The lowest energy per electron in the attractive Hubbard model on the checkerboard lattice

Spin-½ electrons move on an infinite two-dimensional lattice with sites A and B in each cell. Each cell's bonds, with the far end's cell offset in brackets, are of two types:
  α (sides): A–B, A–B(1,0), B–A(0,1), A–B(1,−1), with t = 1
  β (diagonals): A–A(1,0), B–B(0,1), with t = 0.25
Each site has six bonds.

  H = −Σ_bonds t T_ij + Σ_sites U d_i,

with T_ij = Σ_σ (c†_iσ c_jσ + h.c.), n_i = n_i↑ + n_i↓ and d_i = n_i↑ n_i↓. Here U = −4. What is the least x = x_c for which H + xN ≥ 0 at every electron number N? Then −x_c is the infimum of the energy per electron.

Bounds are rounded outwards (lower ones down, upper ones up), and Lanczos's values of Δ up. Percentages come from the printed bounds.

A lower bound on x_c. A pair of energy Δ shows that x_c ≥ −Δ/2. At wave vector k the one-electron levels solve ε² + (0.5 cos k₁ + 0.5 cos k₂)ε − 4 − 4 cos k₁ − 4 cos k₂ − 1.875 cos(k₁ + k₂) − 1.875 cos(k₁ − k₂) = 0. Apply c†_A↑ c†_A↓ + c†_B↑ c†_B↓, summed over the cells R with phase exp(ik·R) at k = (0, 0), to the empty lattice. Lanczos's recursion from this state has the diagonal elements −4, −16/11, ≈−0.73633, ≈−1.1483, ≈−1.0022 and squared couplings 16.5, 27211/1452, ≈16.625, ≈15.627. Numbers marked ≈ are rounded from exact fractions, which the later steps use. Two vectors give Δ = −30/11 − √(196/121 + 16.5) ≤ −6.9840, and further ones −8.0674, −8.5103 and −8.7162.
A larger basis has every configuration, up to translation, that H reaches in a few steps from a pair within one site. With 158 of them, the lowest Δ is about −8.873 at k = (0, 0), −8.204 at (0, π/2), −6.585 at (0, π), −8.279 at (π/3, π/3), −6.761 at (2π/3, 2π/3), −6.186 at (π, π/2) and −5.661 at (π, π). At k = (0, 0) the proved bounds are:
steps | configurations | x_c is at least
1 | 14 | 3.6415
2 | 46 | 4.2129
3 | 94 | 4.3713
4 | 158 | 4.4365
6 | 334 | 4.4869
9 | 718 | 4.5089
10 | 878 | 4.5118
One electron at k = (0, 0) has energy at most −4.5000, so x_c ≥ 4.5, which is no better.

An upper bound. Spread the terms of one cell of H + xN over equivalent places in a cluster operator h, or in several (I, II, …). The whole is then a positive sum of symmetric copies of these, so if the empty state is lowest in each, it is an exact ground state. The table has the least x for which this was proved, with each type of term's total shared equally and with the shares optimized. In equal sharing, each of several clusters counts once for every symmetric copy that it has per cell. All sites are equivalent. Sites are named by position, so B10 is site B of cell (1,0).
row | sites | bonds | equal weights | optimized | excess over 4.5118 | seconds
(a) | A00 B00; A00 A10 | 1α; 1β | 7.083 | 5.610 | 24% | <0.1
(b) | A01 B10 A11 | 2α 1β | 5.490 | 5.310 | 18% | <0.1
(c) | A01 B10 A11 B11 | 4α 2β | 5.154 | 5.154 | 14% | <0.1
(d) | A01 B01 B10 A11 B11 | 5α 2β | 5.462 | 5.043 | 12% | 0.2
(e) | A01 B01 A02 B10 A11 B11 | 7α 2β | 5.255 | 4.976 | 10% | 0.4
(f) | A01 A02 B10 A11 B11 A12 | 6α 3β | 5.633 | 4.967 | 10% | 0.4
(g) | A01 A02 B10 A11 B11 A12 B12 | 8α 4β | 5.316 | 4.916 | 9.0% | 0.9

Row (a), with sites numbered from 1 as listed, has bonds α 12 in I and β 12 in II. At x = 5.61, take
  h on I = −4 T_12 − 7.111(d_1 + d_2)/2 + 9.973(n_1 + n_2)/2.
  h on II = −0.5 T_12 − 0.889(d_1 + d_2)/2 + 1.247(n_1 + n_2)/2.
With 1, 2, … electrons the lowest levels are all positive: about 0.99, 0.0001, 7.40, 12.84 on I; 0.12, 0.0004, 0.93, 1.61 on II. So x_c ≤ 5.61.

Row (b) has bonds α 12 23, β 13. At x = 5.31, take
  h = −4(T_12 + T_23)/2 − 0.5 T_13 − 3.366(d_1 + d_3)/2 − 4.634 d_2 + 5.361(n_1 + n_3)/2 + 5.259 n_2.
The levels are all positive: about 0.50, 0.0008, 2.65, 4.39, 9.85, 13.24. So x_c ≤ 5.31.

Row (d) has bonds α 12 13 15 34 45, β 14 35. At x = 5.05, take
  h = −1.681 T_12 − 2.852(T_13 + T_15)/2 + 0.533(T_34 + T_45)/2 − 0.876 T_14 + 0.376 T_35 − 6.277 d_1 − 1.416 d_2 − 0.393(d_3 + d_5)/2 + 0.086 d_4 + 6.792 n_1 + 1.852 n_2 + 1.3(n_3 + n_5)/2 + 0.156 n_4.
The levels are all positive: about 0.003, 0.006, 0.03, 0.10, 0.32, 0.43, 1.75, 2.51, 8.76, 12.20. So x_c ≤ 5.05. The table's 5.043 has a separate certificate, not shown, with less rounded coefficients.

Row (e) has bonds α 12 14 16 23 36 45 56, β 15 46. At x = 4.98, take
  h = −1.029(T_12 + T_36)/2 − 1.489(T_14 + T_56)/2 − 1.257 T_16 + 0.157 T_23 − 0.382 T_45 − 0.5(T_15 + T_46)/2 − 5.647(d_1 + d_6)/2 + 0.077(d_2 + d_3)/2 − 2.43(d_4 + d_5)/2 + 6.498(n_1 + n_6)/2 + 0.442(n_2 + n_3)/2 + 3.02(n_4 + n_5)/2.
The levels are all positive: about 0.003, 0.003, 0.004, 0.02, 0.53, 0.99, 2.38, 3.15, 5.21, 6.44, 9.91, 11.92. So x_c ≤ 4.98. The table's 4.976 has a separate certificate.

Row (g) is best, and equal weights reach only 5.154. Result: 4.5118 ≤ x_c ≤ 4.916. So no larger complex can lie more than 0.4042 per electron below the best of the trial states. The upper bound comes from row (g), by a separate certificate that is not shown.